Error bounds on the spin population of F in HNF

HNF lies in the yz plane, with z pointing from N to F and H on the +y side. It has N–H = 1.04 Å, N–F = 1.36 Å and ∠HNF = 100°. Ĥ is the Coulomb Hamiltonian of 13 electrons (4 more are frozen) in 9 orbitals: 3a′² 4a′² 5a′² 1a″² 6a′² 7a′² 2a″¹ of Hartree–Fock (ROHF) in cc-pVDZ, and the 2 virtual combinations closest to the STO-3G space. Its rounded integrals define a finite-basis problem, not the continuum one. Energies are in mEh, with totals counted from E(ROHF) = −154.359 Eh. The spin-averaged Fock levels are 3a′ −1646 (82% on F), 4a′ −1083 (59% on N), 5a′ −746 (60% on F), 1a″ −690 (94% on F), 6a′ −675 (68% on F), 7a′ −511 (63% on N), 2a″ −184 (94% on N), 8a′ 416 (64% on N) and 9a′ 525 (59% on H). Percentages are uncertified weights of orbitals on atoms and, below, of vectors in excitations i → a of the ROHF determinant (only the largest are listed).

ψ is the lowest of 910 ²A″ states (in Cs), and A is the spin population of F, n↑ − n↓ on that atom for the largest S_z. Operators are projected on these states. Atomic orbitals are the valence STO-3G functions, projected on the active orbitals and Löwdin-orthogonalized. Enclose ⟨A⟩ in ψ from the means E, a and standard deviations σ, Δ of Ĥ, A in trial states φ: configuration interaction truncated by excitation rank. A sharp floor under the second level may be used. Bounds are rounded outwards. Widths are taken from the printed bounds; other table entries, intermediate steps and diagnostics use unrounded values.

As an exception, ratios quoted in the text come from the printed numbers. Bounds on sin θ and the margin after ± are rounded up, and the worst-case cos θ down.

The one-electron matrix of n↑ has the rounded eigenvalues 0 (×5), 1 (×4). Filling the unrounded ones from either end with 7 up spins and 6 down spins gives A₋ = −2 ≤ A ≤ A₊ = 3. The determinant's Δ² = 0.464² is 29% 6a′ → 8a′, 27% 1a″ → 2a″ and 21% 3a′ → 8a′, and its σ² = 349² is 12% 6a′² → 8a′², 6.5% 3a′² → 8a′² and 5.8% 5a′ 6a′ → 8a′². The second ²A″ level (80% 1a″ → 2a″), rounded down, is β = 258. A verified Cholesky factorization of Ĥ − β plus a rank-one term proves that only ψ lies below it (this step needs the whole matrix, and is not timed below).

Write ψ = φ cos θ + χ sin θ, with χ ⊥ φ. Any admixture of levels above β adds to the spread of φ's energy, so (Temple, Eckart) tan θ ≤ σ/(β − E), which for CISD is 86.12/(258 + 68.4): at worst, sin θ = 0.2552 and cos θ = 0.9668. If B ⪰ 0 has mean b in φ, Cauchy–Schwarz gives ⟨B⟩ ≥ ⟨ψ|B|φ⟩²/b ≥ (b cos θ − Δ sin θ)²/b for a positive bracket (Weinhold). Here a = 0.074 and Δ = 0.5197. For B = A + 2 the bracket is 2.074×0.9668 − 0.5197×0.2552 = 1.873, so ⟨A⟩ ≥ −2 + 1.873²/2.074 ≈ −0.31. For B = 3 − A the bracket is 2.926×0.9668 − 0.5197×0.2552 = 2.696, so ⟨A⟩ ≤ 3 − 2.696²/2.926 ≈ 0.52. Without Δ, the bound a ± (A₊ − A₋) sin θ = 0.074 ± 1.28 is 3.1 times as wide.

The same steps for each trial state, with the milliseconds taken to find it, give:
φ | dimension | ms | E | σ | a | Δ | sin θ ≤ | lower | upper
ROHF | 1 | <0.1 | 0.0 | 349 | 0.063 | 0.464 | 0.804 | −1.65 | 2.36
CIS | 22 | 0.4 | −3.8 | 344 | 0.038 | 0.448 | 0.796 | −1.63 | 2.31
CISD | 160 | 3 | −68.4 | 86.1 | 0.074 | 0.520 | 0.256 | −0.31 | 0.52
CISDT | 490 | 21 | −70.0 | 61.3 | 0.074 | 0.520 | 0.184 | −0.18 | 0.36
CISDTQ | 815 | 83 | −71.1 | 9.72 | 0.076 | 0.522 | 0.0296 | 0.043 | 0.110

Every interval contains the ROHF value, 0.0629, so the direction of the correlation shift is not decided. ⟨A⟩ is positive, as CISDTQ is the first to prove. The width at CISDTQ is 5.2 times 0.0129, the distance from ROHF's 0.0629 to the uncertified true 0.0758.

Diagonalization (uncertified) gives E₀ = −71.10 and ⟨A⟩ = 0.0758, and locates the slack. For some of the trial states, the table compares the bound on sin θ that an exact E₀ would allow with the true value, and then shows what the error χ is made of and how much it changes ⟨A⟩:
φ | E − E₀ | Eckart's √((E − E₀)/(β − E₀)) | true sin θ | χ | cosine of χ and (A − a)φ | linear term, sin 2θ ⟨χ, Aφ⟩ | ⟨A⟩ − a
CISD | 2.7 | 0.091 | 0.035 | 58% triples | 0.035 | 0.0013 | 0.0019
CISDT | 1.1 | 0.059 | 0.020 | 92% quadruples | 0.074 | 0.0015 | 0.0016
CISDTQ | 0.025 | 0.0088 | 0.0026 | 95% 5-fold excitations | 0.0035 | 9.6×10⁻⁶ | 1.6×10⁻⁵

At CISDT, the bound on sin θ is 9.2 times the truth: it allows for an error only 329 above E₀, while the root-mean-square excitation is 3120. For CISDT, (A − a)φ is 96% singles and χ mainly quadruples, and taking the two as parallel overstates the linear term 14-fold.

With CISDTQ's sin θ ≤ 0.0296, the same quantity at some other places is bounded too:
place | range | ROHF | a | Δ | lower | upper
N | [−2, 3] | 0.937 | 0.961 | 0.670 | 0.919 | 1.003
H | [−1, 1] | 0 | −0.037 | 0.411 | −0.062 | −0.011

This proves the order H < F < N.

Varying N–F, with new orbitals, CISDTQ gives:
N–F | β − E | σ | sin θ ≤ | range | a | Δ | lower | upper
1.20 Å | 423 | 7.39 | 0.0175 | [−2, 3] | 0.132 | 0.553 | 0.112 | 0.153
1.36 Å | 329 | 9.72 | 0.0296 | [−2, 3] | 0.076 | 0.522 | 0.043 | 0.110
1.60 Å | 227 | 11.5 | 0.0509 | [−2, 3] | −0.01 | 0.478 | −0.06 | 0.06
1.80 Å | 143 | 10.9 | 0.0761 | [−2, 3] | −0.08 | 0.432 | −0.16 | 0.01
2.20 Å | 54 | 6.42 | 0.119 | [−2, 3] | −0.23 | 0.290 | −0.32 | −0.11

So ⟨A⟩ has opposite signs at 1.36 Å and 2.20 Å.